Magnetization curves of an Ising model on the pyrochlore lattice, with J₁ and J₃

The infinite pyrochlore lattice has sites (0,0,0), (1,1,0), (1,0,1), (0,1,1), repeated with periods (2,2,0), (2,0,2) and (0,2,2), with metric R² = x² + y² + z². Each site has a spin σ = ±1, and H = Σ J σᵢσⱼ, counting each pair once, with couplings labelled by symmetry class.

class | R² | example | pairs per site
1 | 2 | (0,0,0) to (1,1,0) | 3
3 | 8 | (0,0,0) to (−2,2,0), no site at its midpoint | 3

Bound the least energy per site E₀ at each magnetization M from 0 to 1/2, for (J₁, J₃) = (−5, 3).

With spatial averages M = ⟨σ⟩ and C = ⟨σᵢσⱼ⟩, the energy per site is E = 3J₁C₁ + 3J₃C₃. An inequality that holds in every state of a small cluster can be averaged over all the cluster's symmetry images. That makes it a linear constraint on these moments in any configuration, periodic or not. Below, a, b, c, … are the values on a cluster's sites, in order, and brackets give the classes of their pairs. Coexisting domains of two structures attain the chord between their points (M, E). Kanamori's method proves a chord to be E₀ by writing E minus the chord as a sum of nonnegative terms.

For (−5, 3), E = −15C₁ + 9C₃. A search of periodic cells suggests these structures, with moments (M, C₁, C₃):
I: σ = −1 only at (0,0,0), (1,1,0), (1,5,0), (1,0,1), (0,1,1), (0,2,2), (1,2,3), (0,3,3), with periods (2,0,2), (2,4,−2), (−2,4,2) (16-site cell); (0, 1/2, −1/3); E = −21/2
II: σ = −1 only where 9x + 7y + z ≡ 0, 2, 8, 14, 16 mod 24 (24-site cell); (1/12, 1/2, −1/3); E = −21/2
III: σ = −1 only at (0,0,0), (1,1,0), (3,3,0), (1,0,1), (0,1,1), (2,0,2), (3,0,3), (0,3,3), with periods (4,4,0), (4,0,4), (0,4,4) (32-site cell); (1/2, 7/12, 0); E = −35/4

On the equilateral triangle a (0,0,0), b (−2,2,0), c (−2,0,2) [all pairs in class 3], ⟨(a+b+c)²⟩ = 3 + 6C₃ ≥ 1, as the sum is odd, so L₁ = 1 + 3C₃ ≥ 0.
On the triangle a (−1,−1,0), b (0,0,0), c (1,0,1) [ab, bc in class 1; ac in a further class 2, with R² = 6], (a−b+c)² ≥ 1 gives 1 − 2C₁ + C₂ ≥ 0. On a (0,0,0), b (−3,1,0), c (−2,2,0), d (0,1,1), e (−2,0,2) [ad, bc in 1; be, cd, de in 2; ac, ae, ce in 3; ab, bd in a further class 4, with R² = 10], ⟨(a−b+c−d+e)²⟩ = 5 − 4C₁ + 6C₃ − 6C₂ ≥ 1, so 2 − 2C₁ + 3C₃ − 3C₂ ≥ 0. Adding these two with weights 3 and 1 cancels C₂ and leaves L₂ = 5 − 8C₁ + 3C₃ ≥ 0.
Chord I–II is exact, as E + 21/2 = (9/8)L₁ + (15/8)L₂ ≥ 0.
On a (3,0,−1), b (2,1,−1), c (3,−1,0), d (4,0,0), e (1,1,0), f (2,2,0), g (2,−1,1), k (1,0,1), l (0,1,1), m (4,1,1), o (3,2,1), p (2,3,1), r (2,0,2), s (3,1,2), t (0,2,2), u (1,3,2), v (2,1,3), w (1,2,3), add these lines, whose means follow the arrows:
  −2(a + c + d + e + f + k + o + r + s + t + u + w) → −24M
  −2(ac + ad + cd + tu + tw + uw) − 3(be + bf + el + fp + gk + gr + kl + mo + ms + op + rv + sv) − 6(ab + cg + dm + ef + ek + fo + kr + lt + os + pu + rs + vw) → −120C₁
  3(ak + ao + bg + bm + ce + cs + df + dr + eu + ft + gm + kw + lp + lv + ow + pv + rt + su) + 2(es + fr + ko) → 60C₃
Over 2¹⁸ states the least sum is −84, so L₃ = 7 − 2M − 10C₁ + 5C₃ ≥ 0.
On a cluster of 18 sites, optimized weights (not listed), checked on all 2¹⁸ states, give L₄ = 52 − 58M − 23C₁ + 69C₃ ≥ 0.
Chord II–III is not proved: E − ((21/5)M − 15187/1335) = (37/534)L₁ + (1289/890)L₃ + (2/89)L₄ ≥ 0 falls 2809/5340 short, at moments (251/801, 377/801, −1/3) for which no structure was found.

A linear program at fixed M also bounds E₀, starting from the range that the one-site moment leaves each term alone (Fréchet's inequalities). The table gives its bound at the M of I, II and III as larger clusters are admitted, and the worst gap there, relative to the 21/2 by which I beats a random arrangement with the same M, which has E = 0.

M | 0 | 1/12 | 1/2 | gap
each term alone (Fréchet) | −24 | −45/2 | −15 | 129%
plus L on ≤ 3 sites | −18 | −18 | −15 | 71%
plus L on ≤ 5 sites | −21/2 | −21/2 | −75/8 | 6.0%
plus L on ≤ 18 sites | −21/2 | −21/2 | −9 | 2.4%

The searches whose results were kept took 1 s.